Casimir inequalities for the spin-½ Heisenberg bond-alternating chain

Each cell n ∈ ℤ has spins aₙ and bₙ of length ½ (ħ = 1), and

H = Σₙ [4 aₙ·bₙ + 3 bₙ·aₙ₊₁].

Bound the ground-state energy per cell, e, in exact rationals by adding angular momenta.

Bounds and percentage ranges are rounded outwards (lower ends down, upper ends up). The gap and percentages come from the printed bounds.

Averaged over n, let x = ⟨aₙ·bₙ⟩ and y = ⟨bₙ·aₙ₊₁⟩, so that e = 4x + 3y. A block here is two groups of spins, with one coupling inside each and one between them. The pairs in a group of total length A add up to [A(A + 1) − Σs(s + 1)]/2, and groups of lengths A ≥ B have a scalar product in [−B(A + 1), AB]. A block's lowest level is a linear inequality on the means, and a linear program combines these.

Single bonds give x ≥ −3/4 and y ≥ −3/4, so e ≥ −3 − 9/4 = −21/4 = −5.25.

Blocks of three spins:
- b₁·(a₁ + a₂) ≥ −½×(1 + 1), so x + y ≥ −1 (the last optimum had −3/2).
Then e = x + 3(x + y) ≥ −3/4 − 3 = −15/4 = −3.75. An optimal point is x = −3/4, y = −1/4. Such blocks of four, five or six gain nothing in x and y alone.

All two-group blocks of up to six among seven consecutive spins (ordered a₁, b₁, a₂, …), with 9 unknowns, stay at −15/4.

From above, take products of blocks in which two groups at full length are coupled to their least total spin. The projection theorem gives the moments, and a bond between blocks has their product. Periods of 1, 2, 3 and 4 cells were searched.
- Single spins, repeated every cell: point a₁ up and b₁ down. Then x = −1/4 and y = −1/4, so e ≤ −7/4 = −1.75.
- Pairs, repeated every cell: couple a₁ with b₁ to a singlet, so that ⟨a₁·b₁⟩ = −3/4. Then x = −3/4 and y = 0, so e ≤ −3.
- Up to five spins: nothing lower was found.

Numerically, weighted clusters of 13 spins certify e ≥ −3.2681 (0.7 s for the best cluster tried), and a matrix-product state of bond dimension 32 certifies e ≤ −3.2653 (0.5 s). The gap between the rational bounds −15/4 and −3 is 0.750, about 23% of |e| ≈ 3.2653. By the numerical bounds, the rational lower bound's own error is 64 to 65% of that gap.

The matrix-product state has x = −0.6629 and y = −0.2046 (uncertified). Its excess over −15/4 is the sum of each inequality's slack times its multiplier:

inequality | slack | multiplier | product
x ≥ −3/4 | 0.0871 | 1 | 0.0871
x + y ≥ −1 | 0.1325 | 3 | 0.3975

These products, from the rounded means, add up to 0.4846.

With coupling J on the y bonds, e = 4x + Jy. The inequalities above give:

J | optimal x, y | e ≥
0 to 4 | −3/4, −1/4 | −3 − (1/4)J
4 to 16 | −1/4, −3/4 | −1 − (3/4)J